A particle in a polyomino of 20 squares

· A B · · ·
C D E F · ·
G H I J · ·
K L M N O P
· Q R S T ·

A to T are unit squares. Bound the lowest eigenvalue λ of the continuum −∇² in the lettered region, with ψ = 0 on its walls. How much does λ rise when one square is removed?

Bounds, including those on each rise, are rounded outwards (lower ones down, upper ones up). Gaps and rises come from the printed bounds.

Enlarging the region lowers λ, so the enclosing 6×5 box gives λ ≥ π²(1/36 + 1/25) ≥ 0.6689. Rounding it into a disc of the same area 20 also lowers it (Faber–Krahn), so λ ≥ 2.4048²π/20 ≥ 0.9084. Along a wall-to-wall chord of length ℓ, the kinetic energy is at least π²/ℓ² per unit probability. Summed over the axis-parallel chords through a point, 1/ℓ² is 1/36 + 1/25 = 61/900 in L and M; 1/36 + 1/16 = 13/144 in N; 1/25 + 1/16 = 41/400 in D, E, H, I, Q and R; 1/16 + 1/16 = 1/8 in F, J and S; 1/36 + 1/9 = 5/36 in K; 1/16 + 1/9 = 25/144 in C and G; and no less in A, B, O, P and T. So λ ≥ 61π²/900 ≥ 0.6689.

The inscribed 4×3 rectangle CDEFGHIJKLMN gives λ ≤ 25π²/144 ≤ 1.714. A better trial state mixes the normalized ground states of four rectangles, each extended by zero: u₁ on CDEFGHIJKLMN (4×3, level 1.714), u₂ on DEFHIJLMNQRS (3×4, level 1.714), u₃ on ABDEHILMQR (2×5, level 2.863) and u₄ on LMNOQRST (4×2, level 3.085). Where they overlap, (∫uᵢuⱼ, ∫∇uᵢ·∇uⱼ) is (0.794, 0.980) for u₁u₂; (0.768, 0.778) for u₁u₃; (0.140, −0.456) for u₁u₄; (0.753, 1.13) for u₂u₃; (0.534, 0.660) for u₂u₄; (0.273, 0.277) for u₃u₄. These are rounded to the safe side, and ψ = 10u₁ + 3u₂ + 2u₃ + 4u₄ has ∫ψ² ≥ 244.78 and ∫|∇ψ|² ≤ 334.91, so λ ≤ 1.369.

Hersch's method gives each shared edge its own number p, and adds p∫ψ² over that edge to the energy on one side and −p∫ψ² on the other, which changes nothing in total. Each square then separates into intervals with these Robin coefficients at their ends (∞ at walls), and λ is at least the lowest square's level. The table gives each interval's two coefficients and its ground state, with rounded constants and coordinates measured within the square, and adds up the exact levels, each rounded down.

square | x ends: ground state | y ends: ground state | level ≥
A | (∞, −0.02): sin(1.56x) | (−1.4, ∞): sinh(1.14(1−y)) | 2.427 − 1.301 = 1.126
B | (0.02, ∞): sin(1.58(1−x)) | (−1.42, ∞): sinh(1.17(1−y)) | 2.507 − 1.371 = 1.136
C | (∞, −1.17): sinh(0.726x) | (−0.38, ∞): sin(1.28(1−y)) | −0.528 + 1.645 = 1.117
D | (1.17, −0.04): cos(0.880x − 0.93) | (−0.39, 1.4): sin(0.587(1−y) + 0.40) | 0.774 + 0.345 = 1.119
E | (0.04, 1.11): cos(0.921x − 0.043) | (−0.44, 1.42): sin(0.516(1−y) + 0.35) | 0.848 + 0.266 = 1.114
F | (−1.11, ∞): sinh(0.581(1−x)) | (−0.46, ∞): sin(1.21(1−y)) | −0.338 + 1.455 = 1.117
G | (∞, −0.83): sin(0.702x) | (0.29, 0.38): cos(0.795y − 0.35) | 0.492 + 0.632 = 1.124
H | (0.83, −0.09): cos(0.728x − 0.85) | (0.23, 0.39): cos(0.764y − 0.29) | 0.529 + 0.584 = 1.113
I | (0.09, 0.63): cos(0.788x − 0.11) | (0.1, 0.44): cos(0.702y − 0.14) | 0.621 + 0.492 = 1.113
J | (−0.63, ∞): sin(1.02(1−x)) | (−0.25, 0.46): sin(0.298(1−y) + 0.57) | 1.031 + 0.088 = 1.119
K | (∞, −1.23): sinh(0.850x) | (∞, −0.29): sin(1.36y) | −0.723 + 1.851 = 1.128
L | (1.23, −0.2): sin(0.760x + 0.55) | (1.25, −0.23): sin(0.736y + 0.53) | 0.577 + 0.541 = 1.118
M | (0.2, 0.47): cos(0.787x − 0.25) | (0.81, −0.1): cos(0.711y − 0.85) | 0.619 + 0.505 = 1.124
N | (−0.47, 1.66): sin(0.540(1−x) + 0.31) | (0.67, 0.25): cos(0.906y − 0.64) | 0.291 + 0.820 = 1.111
O | (−1.66, 2.97): sinh(1.62(1−x) + 0.61) | (0.74, ∞): sin(1.94(1−y)) | −2.633 + 3.747 = 1.114
P | (−2.97, ∞): sinh(2.95(1−x)) | (∞, ∞): sin(πy) | −8.726 + 9.869 = 1.143
Q | (∞, −0.26): sin(1.39x) | (∞, −1.25): sinh(0.888y) | 1.918 − 0.789 = 1.129
R | (0.26, 0.34): cos(0.755x − 0.33) | (∞, −0.81): sin(0.741y) | 0.569 + 0.548 = 1.117
S | (−0.34, 0.87): sin(0.446(1−x) + 0.47) | (∞, −0.67): sin(0.963y) | 0.198 + 0.927 = 1.125
T | (−0.87, ∞): sin(0.616(1−x)) | (∞, −0.74): sin(0.861y) | 0.380 + 0.740 = 1.120

Hence λ ≥ 1.111, set by N. Subdividing tightens this. Each row below uses the optimal p on its grid for the lower bound, and Rayleigh–Ritz with piecewise biquadratic functions for the upper one. Graded parts grow as 1:3:5:… from both ends.

parts per side | numbers p | functions | lower | upper | gap/upper | time
1 | 29 | 59 | 1.118 | 1.189 | 6.0% | 10 ms
2 equal | 138 | 277 | 1.145 | 1.181 | 3.0% | 20 ms
4 equal | 596 | 1193 | 1.161 | 1.179 | 1.5% | 70 ms
8 equal | 2472 | 4945 | 1.1696 | 1.1769 | 0.62% | 0.2 s
8 graded | 2472 | 4945 | 1.1723 | 1.1763 | 0.34% | 0.3 s
16 graded | 10064 | 20129 | 1.1750 | 1.1762 | 0.10% | 1.1 s

The certificate's 1.111 closes 76% of the gap between Faber–Krahn's 0.9084 and the upper bound 1.1762.

Removing a square can only raise λ. The same method encloses the new level, here for seven of the squares, favouring the well-occupied ones, beside the (uncertified) probability that each held before. Rises are measured from [1.1750, 1.1762].

removed | probability | lower | upper | rise
D | 7.3% | 1.597 | 1.601 | 35% to 37%
H | 16% | 2.114 | 2.120 | 79% to 81%
I | 19% | 2.675 | 2.684 | 127% to 129%
J | 4.8% | 1.627 | 1.632 | 38% to 39%
L | 10% | 1.908 | 1.915 | 62% to 63%
M | 15% | 2.014 | 2.020 | 71% to 72%
S | 1.6% | 1.307 | 1.311 | 11% to 12%